An electron in a plane on a dipole of charges ±1 at a separation of 1.5: bounding the mean distance from B from both sides by a moment bootstrap

An electron moves in the xz plane around two fixed point charges on the z axis: A, of charge 1, at z = −0.75, and B, of charge −1, at z = 0.75. Its distances are a from A and b from B. E is the ground-state energy. In atomic units, without the constant Coulomb energy between A and B,
  H = −∇²/2 + V, with V = 1/b − 1/a.
Take it as known from a trial state that E ≤ −1.32175. The trial state's other means are not bounds, however. The task is to bound the mean distance from B in the exact state, without a basis set.

The configurations are |a − b| ≤ 1.5 ≤ a + b. Let c = (a² + b² − 2.25)/(2ab), the cosine of the angle between the directions to A and B. The lowest state is unique and has no nodes, so it is a function of a and b. With Δ = ∇²,
  |∇a|² = 1, |∇b|² = 1, ∇a·∇b = c, Δa = 1/a, Δb = 1/b.
The quantity to bound is the mean of O = b. In the trial state, which comes from a large variational calculation, this mean is about 1.633 (computed).

Let ψ be the lowest state, ⟨X⟩ the mean of X with weight |ψ|², and g = ∇ ln ψ. For any function f, ⟨f(H − E)⟩ = 0, which after integrating by parts reads
  ⟨f|g|²/2 + f(V − E) − Δf/4⟩ = 0.
For any vector field Y, integrating by parts gives
  ⟨Y·g + div Y/2⟩ = 0,
where div(h∇v) = ∇h·∇v + hΔv. Here Y and ∇f must stay bounded near the charges, have no jumps, and grow at most like a power, so that no boundary term is left. The bootstrap keeps a few of these identities, forgets that they come from a wave function, and allows any probability distribution of the configuration and of g that satisfies them. The bound is the most extreme mean of any allowed distribution. An identity that this distribution already satisfies can't improve it alone. One that it violates may not either, if other distributions tie with it. To prove a bound, add the identities with multipliers, so that f and Y become sums. Completing the square in g gives
  ⟨f(V − E) − Δf/4 + div Y/2 − |Y|²/(2f)⟩ ≤ 0, provided that f ≥ 0.
As f ≥ 0, this stays true with E raised to −1.32175. Call the function in these brackets U. Then if O + U ≥ C everywhere, ⟨O⟩ ≥ C, and if O − U ≤ C everywhere, ⟨O⟩ ≤ C. “Proved” means that this was verified rigorously for all configurations by Bernstein subdivision. Proved bounds are rounded outwards. Limits are for ε → 0⁺, and a vanishing probability can still add to a mean that is large there. The distributions are rounded, so they meet even the kept identities only to within about 3% of their terms.

Each round scans a list of 28 simple identities (27 for the upper bound) for single additions, taking each f with its matching Y. It also looks for groups, by adding all the identities up to some degree and, if they gain, dropping the least useful in turn. It sets aside additions that gain too little, are numerically doubtful, or would bring more than 6 new identities or 14 in all. Of the rest it keeps the one with the largest estimate of ln(old gap/new gap)/(n + 1), even if another has a better bound. Here n is the number of identities added, and the gap is to the trial state's mean of O. Any other additions shown are picked afterwards, and only if their bounds are worse and don't nearly tie. The tests on the distributions also come afterwards, and play no part in the choice.

First the lower bound. Start with (1), (2) and (3):
  (1) f = 1: ⟨|g|²⟩/2 + ⟨1/b⟩ − ⟨1/a⟩ − E = 0.
  (2) Y = ∇a: ⟨∇a·g⟩ + ⟨1/a⟩/2 = 0.
  (3) Y = ∇b: ⟨∇b·g⟩ + ⟨1/b⟩/2 = 0.
With f = 2 and Y = 4∇a, ⟨O⟩ ≥ 1.471 is proved.
The allowed distribution with the smallest ⟨O⟩ is about this one (computed), which no wave function has:
  probability 0.552 at a = 1.26, b = 1.46 (on the side of A), with g = −2∇a
  probability 0.41 at a = 0.116, b = 1.475 (on the side of A), with g = −2∇a
  probability 0.035 at a = 2.1, b = 1.5 (on the side of B), with g = −2∇a
  probability 0.003 at a = 0.9, b = 1.5 (on the side of A), with g = −2∇a

Round 1. Some of the candidate identities, tested on this distribution with E = −1.32175:
  (4) f = b: ⟨b|g|²⟩/2 − ⟨1/b⟩/4 + 1 − ⟨b/a⟩ − E⟨b⟩ = 0.
    Here the left side is 2.94 − 0.17 + 1.00 − 5.88 + 1.94 ≈ −0.17.
  (5) Y = b∇b: ⟨b∇b·g⟩ + 1 = 0.
    Here the left side is −0.50 + 1.00 ≈ 0.50.
  (6) f = a³: ⟨a³|g|²⟩/2 − 9⟨a⟩/4 + ⟨a³/b⟩ − ⟨a²⟩ − E⟨a³⟩ = 0.
    Here the left side is 2.86 − 1.84 + 0.97 − 1.04 + 1.89 ≈ 2.84.
  (7) Y = a³∇a: ⟨a³∇a·g⟩ + 2⟨a²⟩ = 0.
    Here the left side is −2.86 + 2.08 ≈ −0.78.
  (8) Y = a³∇b: ⟨a³∇b·g⟩ + ⟨a³/b⟩/2 + 3⟨a²c⟩/2 = 0.
    Here the left side is −1.34 + 0.49 + 0.69 ≈ −0.16.
  (9) f = a: ⟨a|g|²⟩/2 − ⟨1/a⟩/4 − 1 + ⟨a/b⟩ − E⟨a⟩ = 0.
    Here the left side is 1.64 − 1.00 − 1.00 + 0.56 + 1.08 ≈ 1.28.
  (10) Y = a∇a: ⟨a∇a·g⟩ + 1 = 0.
    Here the left side is −1.64 + 1.00 ≈ −0.64.
  (11) Y = a∇b: ⟨a∇b·g⟩ + ⟨a/b⟩/2 + ⟨c⟩/2 = 0.
    Here the left side is −0.643 + 0.280 + 0.086 ≈ −0.277.
Adding identities to those kept so far would give (computed):
  (4) and (5): ⟨O⟩ ≥ 1.514
  (6), (7) and (8): no gain (meaning under about 1% of what is left to gain)
  (9), (10) and (11): no gain
Keep (4) and (5). Leaving one of them out would give, for example (computed):
  (4) alone: no gain
With f = 2.084 + 0.01b and Y = 4.2∇a + (0.14b − 0.2)∇b, ⟨O⟩ ≥ 1.512 is proved.
The allowed distribution with the smallest ⟨O⟩ is about this one (computed), which no wave function has:
  probability 0.501 at a = 0.21, b = 1.71 (on the axis, on the side of A), with g = −2∇a − 0.019∇b
  probability 0.42 at a = 0.26, b = 1.24 (between A and B, on the side of A), with g = −2∇a + 0.013∇b
  probability 0.079 at a = 3.2, b = 1.7 (on the axis, on the side of B), with g = −2∇a − 0.018∇b
  probability 0.0024ε at a = 1/ε + 1.5, b = 1/ε (far away, on the axis, on the side of B), with g = −14∇b

Round 2. Some of the candidate identities, tested on this distribution with E = −1.32175:
  (12) Y = b∇a: ⟨b∇a·g⟩ + ⟨b/a⟩/2 + ⟨c⟩/2 = 0.
    Here the left side is −3.08 + 3.06 + 0.08 ≈ 0.06.
  (9) as above.
    Here the left side is 1.19 − 1.01 − 1.00 + 0.30 + 0.62 ≈ 0.10.
  (11) as above.
    Here the left side is −0.536 + 0.149 + 0.080 ≈ −0.307.
  (13) Y = b²∇b: ⟨b²∇b·g⟩ + 3⟨b⟩/2 = 0.
    Here the left side tends to −∞.
  (14) f = ab: ⟨ab|g|²⟩/2 − ⟨a/b⟩/4 − ⟨b/a⟩/4 + ⟨a⟩ − ⟨b⟩ − ⟨c⟩/2 − E⟨ab⟩ = 0.
    Here the left side tends to +∞.
  (15) Y = ab∇b: ⟨ab∇b·g⟩ + ⟨a⟩ + ⟨bc⟩/2 = 0.
    Here the left side tends to −∞.
  (16) f = a²: ⟨a²|g|²⟩/2 − 1 + ⟨a²/b⟩ − ⟨a⟩ − E⟨a²⟩ = 0.
    Here the left side tends to +∞.
  (17) Y = a²∇a: ⟨a²∇a·g⟩ + 3⟨a⟩/2 = 0.
    Here the left side tends to −∞.
  (18) Y = a²∇b: ⟨a²∇b·g⟩ + ⟨a²/b⟩/2 + ⟨ac⟩ = 0.
    Here the left side tends to −∞.
Adding identities to those kept so far would give (computed):
  (12): ⟨O⟩ ≥ 1.516
  (9), (11), (12), (13), (14) and (15): ⟨O⟩ ≥ 1.585
  (16), (17) and (18): ⟨O⟩ ≥ 1.540
  (11): no gain
Keep (9), (11), (12), (13), (14) and (15). Leaving one of them out would give, for example (computed):
  (9), (11), (12), (13) and (14) alone: ⟨O⟩ ≥ 1.554
  (9), (11), (12), (14) and (15) alone: ⟨O⟩ ≥ 1.571
With f = 2.1363 − 0.156a − 0.578b + 0.09ab and Y = (3.73 − 0.8b)∇a + (−0.572 − 0.4a + 0.41b + 0.23ab − 0.1b²)∇b, ⟨O⟩ ≥ 1.583 is proved.
The allowed distribution with the smallest ⟨O⟩ is about this one (computed), which no wave function has:
  probability 0.557 at a = 0.44, b = 1.86 (on the side of A), with g = −2.1∇a + 0.13∇b
  probability 0.19 at a = 0.856, b = 1.206 (on the side of A), with g = −1.98∇a + 0.23∇b
  probability 0.15 at a = 0.062, b = 1.438 (between A and B, on the side of A), with g = −1.98∇a + 0.15∇b
  probability 0.1 at a = 0.5, b = 1 (between A and B, on the side of A), with g = −1.92∇a + 0.23∇b
  probability 0.003 at a = 5.5, b = 4 (on the axis, on the side of B), with g = −0.56∇a − 2.46∇b

Round 3. Some of the candidate identities, tested on this distribution with E = −1.32175:
  (6) as above.
    Here the left side is 2.64 − 1.09 + 0.26 − 0.36 + 0.90 ≈ 2.35.
  (8) as above.
    Here the left side is −1.53 + 0.13 + 0.23 ≈ −1.17.
  (7) as above.
    Here the left side is −1.87 + 0.73 ≈ −1.14.
  (10) as above.
    Here the left side is −0.99 + 1.00 ≈ 0.01.
  (19) Y = ab∇a: ⟨ab∇a·g⟩ + ⟨b⟩ + ⟨ac⟩/2 = 0.
    Here the left side is −1.63 + 1.59 + 0.08 ≈ 0.04.
  (16) as above.
    Here the left side is 0.96 − 1.00 + 0.22 − 0.48 + 0.48 ≈ 0.18.
  (17) as above.
    Here the left side is −0.820 + 0.725 ≈ −0.095.
  (18) as above.
    Here the left side is −0.359 + 0.111 + 0.162 ≈ −0.086.
  (20) Y = b²∇a: ⟨b²∇a·g⟩ + ⟨b²/a⟩/2 + ⟨bc⟩ = 0.
    Here the left side is −5.40 + 4.96 + 0.58 ≈ 0.14.
Adding identities to those kept so far would give (computed):
  (6), (7) and (8): ⟨O⟩ ≥ 1.603
  (10): no gain
  (19): no gain
  (16), (17) and (18): ⟨O⟩ ≥ 1.589
  (20): ⟨O⟩ ≥ 1.587
Keep (6), (7) and (8). Leaving one of them out would give, for example (computed):
  (6) and (8) alone: ⟨O⟩ ≥ 1.598
  (6) and (7) alone: ⟨O⟩ ≥ 1.596
With f = 3.2178 − 0.066a − 0.63b + 0.009ab + 0.032a³ and Y = (6.47 − 1.3b + 0.12a³)∇a + (−0.805 − 0.7a + 0.525b + 0.5ab − 0.14b² − 0.17a³)∇b, ⟨O⟩ ≥ 1.602 is proved.

Now the upper bound. Start with (1), (2) and (3).
No bound is found with these alone, so the search first adds (4).
With f = 3.44 + 0.76b and Y = 9.2∇a − 0.36∇b, ⟨O⟩ ≤ 1.804 is proved.
The allowed distribution with the largest ⟨O⟩ is about this one (computed), which no wave function has:
  probability 0.62 at a = 0.24, b = 1.74 (on the axis, on the side of A), with g = −1.93∇a + 0.076∇b
  probability 0.38 at a = 0.275, b = 1.225 (between A and B, on the side of A), with g = −2.1∇a + 0.082∇b
  probability 0.25ε at a = 1/ε, b = 1/ε + 1.5 (far away, on the axis, on the side of A), with g = 0

Round 1. Some of the candidate identities, tested on this distribution with E = −1.32175:
  (5) as above.
    Here the left side is −0.98 + 1.00 ≈ 0.02.
  (21) f = b²: ⟨b²|g|²⟩/2 − 1 − ⟨b²/a⟩ + ⟨b⟩ − E⟨b²⟩ = 0.
    Here the left side tends to +∞.
  (13) as above.
    Here the left side is −2.24 + 2.69 ≈ 0.45.
  (11) as above.
    Here the left side is −0.048 + 0.085 + 0.120 ≈ 0.157.
  (20) as above.
    Here the left side is −4.72 + 5.07 + 0.86 ≈ 1.21.
  (9) as above.
    Here the left side is 0.50 − 0.99 − 1.00 + 0.17 + 0.67 ≈ −0.65.
  (10) as above.
    Here the left side is −0.50 + 1.00 ≈ 0.50.
Adding identities to those kept so far would give (computed):
  (5): no gain
  (11): ⟨O⟩ ≤ 1.784
  (13), (20) and (21): ⟨O⟩ ≤ 1.664
  (9), (10) and (11): ⟨O⟩ ≤ 1.705
  (10): ⟨O⟩ ≤ 1.743
Keep (13), (20) and (21). Leaving one of them out would give, for example (computed):
  (13) and (21) alone: ⟨O⟩ ≤ 1.706
With f = 0.325 + 0.22b + 0.16b² and Y = (1.5 + 0.24b²)∇a + (0.009b² − 0.016)∇b, ⟨O⟩ ≤ 1.666 is proved.
The allowed distribution with the largest ⟨O⟩ is about this one (computed), which no wave function has:
  probability 0.392 at a = 0.206, b = 1.506 (on the side of A), with g = −2.01∇a − 0.0043∇b
  probability 0.33 at a = 0.34, b = 1.84 (on the axis, on the side of A), with g = −1.82∇a − 0.011∇b
  probability 0.18 at a = 0.185, b = 1.315 (between A and B, on the side of A), with g = −2.15∇a + 0.00049∇b
  probability 0.072 at a = 1.5, b = 3 (on the axis, on the side of A), with g = −1.51∇a − 0.027∇b
  probability 0.026 at a = 0.9, b = 0.6 (between A and B, on the side of B), with g = −3.08∇a + 0.025∇b

Round 2. Some of the candidate identities, tested on this distribution with E = −1.32175:
  (16) as above.
    Here the left side is 0.40 − 1.00 + 0.13 − 0.36 + 0.32 ≈ −0.51.
  (17) as above.
    Here the left side is −0.431 + 0.536 ≈ 0.105.
  (18) as above.
    Here the left side is −0.244 + 0.063 + 0.171 ≈ −0.010.
  (11) as above.
    Here the left side is −0.243 + 0.107 + 0.117 ≈ −0.019.
  (10) as above.
    Here the left side is −0.68 + 1.00 ≈ 0.32.
  (5) as above.
    Here the left side is −1.00 + 1.00 ≈ 0.00.
Adding identities to those kept so far would give (computed):
  (16), (17) and (18): ⟨O⟩ ≤ 1.649
  (11): ⟨O⟩ ≤ 1.663
  (10): ⟨O⟩ ≤ 1.648
  (5): no gain
Keep (10). With f = 0.5518 + 0.25b + 0.166b² and Y = (2.05 + 0.06a + 0.245b²)∇a + (0.01b² − 0.03)∇b, ⟨O⟩ ≤ 1.6487 is proved.
The allowed distribution with the largest ⟨O⟩ is about this one (computed), which no wave function has:
  probability 0.495 at a = 0.153, b = 1.549 (on the side of A), with g = −1.98∇a + 0.0045∇b
  probability 0.29 at a = 1.09, b = 2.26 (on the side of A), with g = −1.71∇a − 0.011∇b
  probability 0.2 at a = 0.45, b = 1.05 (between A and B, on the side of A), with g = −2.35∇a + 0.019∇b
  probability 0.015 at a = 2.7, b = 1.2 (on the axis, on the side of B), with g = −2.35∇a + 0.014∇b

Round 3. Some of the candidate identities, tested on this distribution with E = −1.32175:
  (5) as above.
    Here the left side is −1.02 + 1.00 ≈ −0.02.
  (9) as above.
    Here the left side is 0.98 − 0.99 − 1.00 + 0.31 + 0.69 ≈ −0.01.
  (14) as above.
    Here the left side is 1.68 − 0.08 − 1.52 + 0.52 − 1.65 − 0.12 + 1.29 ≈ 0.12.
  (19) as above.
    Here the left side is −1.80 + 1.65 + 0.12 ≈ −0.03.
  (15) as above.
    Here the left side is −0.985 + 0.522 + 0.313 ≈ −0.150.
  (12) as above.
    Here the left side is −3.18 + 3.04 + 0.12 ≈ −0.02.
  (16) as above.
    Here the left side is 0.94 − 1.00 + 0.29 − 0.52 + 0.67 ≈ 0.38.
  (17) as above.
    Here the left side is −0.967 + 0.784 ≈ −0.183.
  (11) as above.
    Here the left side is −0.383 + 0.154 + 0.117 ≈ −0.112.
Adding identities to those kept so far would give (computed):
  (5): no gain
  (12): ⟨O⟩ ≤ 1.6478
  (9), (14), (15), (16) and (19): ⟨O⟩ ≤ 1.6375
  (17): no gain
  (9) and (11): ⟨O⟩ ≤ 1.6476
Keep (9), (14), (15), (16) and (19). Leaving one of them out would give, for example (computed):
  (9), (14), (15) and (19) alone: ⟨O⟩ ≤ 1.6455
  (9), (14), (16) and (19) alone: ⟨O⟩ ≤ 1.6460
With f = 0.60605 − 0.11a + 0.197b − 0.05a² + 0.158ab + 0.1178b² and Y = (1.7982 − 0.2a + 0.27ab + 0.266b²)∇a + (−0.054 − 0.19ab + 0.021b²)∇b, ⟨O⟩ ≤ 1.6377 is proved.
The allowed distribution with the largest ⟨O⟩ is left out, because once rounded it would make an addition that gains look useless.

Round 4. Some of the candidate identities:
  (22) f = ab²: ⟨ab²|g|²⟩/2 − ⟨a⟩ − ⟨b²/a⟩/4 + ⟨ab⟩ − ⟨b²⟩ − ⟨bc⟩ − E⟨ab²⟩ = 0.
Adding identities to those kept so far would give (computed):
  (12): ⟨O⟩ ≤ 1.6375
  (22): ⟨O⟩ ≤ 1.6347
  (18): ⟨O⟩ ≤ 1.6375
  (5): ⟨O⟩ ≤ 1.6373
Keep (22). With f = 1.22024 − 0.47a + 0.2579b − 0.07a² + 0.34ab + 0.0529b² + 0.022ab² and Y = (3.02 − 1.0114a + 0.75ab + 0.212b²)∇a + (−0.13925 − 0.18ab + 0.013b²)∇b, ⟨O⟩ ≤ 1.6349 is proved.

Together, 1.602 ≤ ⟨O⟩ ≤ 1.6349.